Quantum free energy of a three-particle Fermi–Pasta–Ulam chain at T = 1

With ħ and Boltzmann's constant 1, H = (p_x² + p_y² + p_z²)/2 + V on the whole of space, and V = x² − xy + y² − yz + z² + (1/20)x⁴ + (1/20)(x − y)⁴ + (1/20)(y − z)⁴ + (1/20)z⁴. Bound F = −T ln Z, where Z = tr e^(−H/T).

Bounds are rounded outwards (lower ones down, upper ones up), and the gaps between them come from the printed numbers, unless stated otherwise.

Expanded, V = (1/10)x⁴ − (1/5)x³y + (3/10)x²y² − (1/5)xy³ + (1/10)y⁴ − (1/5)y³z + (3/10)y²z² − (1/5)yz³ + (1/10)z⁴ + x² − xy + y² − yz + z².

Take a Gaussian state centred at 0 with covariances [7/11, 4/11, 2/11; 4/11, 9/11, 4/11; 2/11, 4/11, 7/11] in position and [8/7, −1/7, 0; −1/7, 8/7, −1/7; 0, −1/7, 8/7] in momentum. By Wick, ⟨x⁴⟩ = 147/121, ⟨x³y⟩ = 84/121, ⟨x²y²⟩ = 95/121, ⟨xy³⟩ = 108/121, ⟨y⁴⟩ = 243/121, ⟨y³z⟩ = 108/121, ⟨y²z²⟩ = 95/121, ⟨yz³⟩ = 84/121, ⟨z⁴⟩ = 147/121, ⟨x²⟩ = 7/11, ⟨xy⟩ = 4/11, ⟨y²⟩ = 9/11, ⟨yz⟩ = 4/11 and ⟨z²⟩ = 7/11, so ⟨H⟩ = 12/7 + 147/1210 − 84/605 + 57/242 − 108/605 + 243/1210 − 108/605 + 57/242 − 84/605 + 147/1210 + 7/11 − 4/11 + 9/11 − 4/11 + 7/11 = 28443/8470. The covariances' product has eigenvalues (n + ½)² = (64 − 23√2)/77, 40/77, (64 + 23√2)/77, and those Bose occupations give the entropy S = Σ[(n + 1)ln(n + 1) − n ln n] ≈ 2.07778. Any state has ⟨H⟩ − TS ≥ F (Gibbs–Bogoliubov), so F ≤ 1.2804.

Oscillator states |n,m,l⟩ of frequencies 5/3, 5/3 and 5/3 have ⟨H⟩ = (27/500)n² + (27/250)nm + (27/500)m² + (27/250)ml + (27/500)l² + (578/375)n + (2393/1500)m + (578/375)l + 457/200, whose lowest values are 2.285, 3.880, 3.880, 3.934, 5.476, 5.584, 5.584. By Peierls's inequality their Boltzmann factors sum to at most Z, so all those with n, m, l ≤ 9 together give F ≤ 1.6462.

From below, V = (23/20)x² − (6/5)xy + (6/5)y² − (6/5)yz + (23/20)z² − 1/8 + P with P = (1/20)(x² − 1/2)² + (1/20)(x² − 2xy + y² − 1)² + (1/20)(y² − 2yz + z² − 1)² + (1/20)(z² − 1/2)² ≥ 0. Dropping P lowers every level, and leaves a harmonic well with floor −1/8, Hessian [23/10, −6/5, 0; −6/5, 12/5, −6/5; 0, −6/5, 23/10] and ω² = (47 − √1153)/20, 23/10, (47 + √1153)/20. The floor plus Σ T ln(2 sinh(ω/2T)), about −0.1250 − 0.1867 + 0.5105 + 0.8624, gives F ≥ 1.0612.

Another split, picked for its gap in a larger basis, is V = (7/5)x² − (7/5)xy + (7/5)y² − (7/5)yz + (7/5)z² − 4/5 + P with P = (1/20)(x² − 2)² + (1/20)(x² − 2xy + y² − 2)² + (1/20)(y² − 2yz + z² − 2)² + (1/20)(z² − 2)². Now keep P, and let Π project on the harmonic well's states of few quanta. The levels of ΠHΠ bound F from above. Replacing P by the smaller PΠ(ΠPΠ)⁻¹ΠP (Bazley–Fox) bounds it from below, and changes only finitely many harmonic levels, so the rest sum exactly. Gaps are relative to the estimated mean energy above V's minimum, Δ ≈ 3.41.
quanta | states | F ≥ | F ≤ | gap/Δ | time
1 | 4 | 1.101 | 1.593 | 14% | 0.01 s
2 | 10 | 1.187 | 1.392 | 6.0% | 0.02 s
3 | 20 | 1.228 | 1.315 | 2.6% | 0.02 s
4 | 35 | 1.247 | 1.285 | 1.1% | 0.03 s
6 | 84 | 1.2599 | 1.2668 | 0.20% | 0.1 s
8 | 165 | 1.2624 | 1.2637 | 0.038% | 0.3 s
11 | 364 | 1.26293 | 1.26305 | 0.0035% | 1 s
14 | 680 | 1.2629826 | 1.2629911 | 0.00025% | 5 s
With 10 states the first levels lie in [2.150, 2.152], [2.997, 3.003], [3.736, 3.742], [3.868, 3.874], [4.246, 4.256], [4.30, 4.65], [4.64, 5.14]. With the first split, 84 states would leave an unrounded gap of 0.31% of Δ.

These are the bounds on F over a range of temperatures, with each simple method's parameters chosen anew.
T | harmonic: F ≥ | 680 states | Gaussian: F ≤ | Peierls: F ≤
2 | −2.277 | [−1.804, −1.795] | −1.752 | −1.008
1 | 1.061 | [1.262, 1.263] | 1.281 | 1.647
1/2 | 1.912 | [2.021, 2.022] | 2.028 | 2.225
1/4 | 2.050 | [2.141, 2.142] | 2.147 | 2.284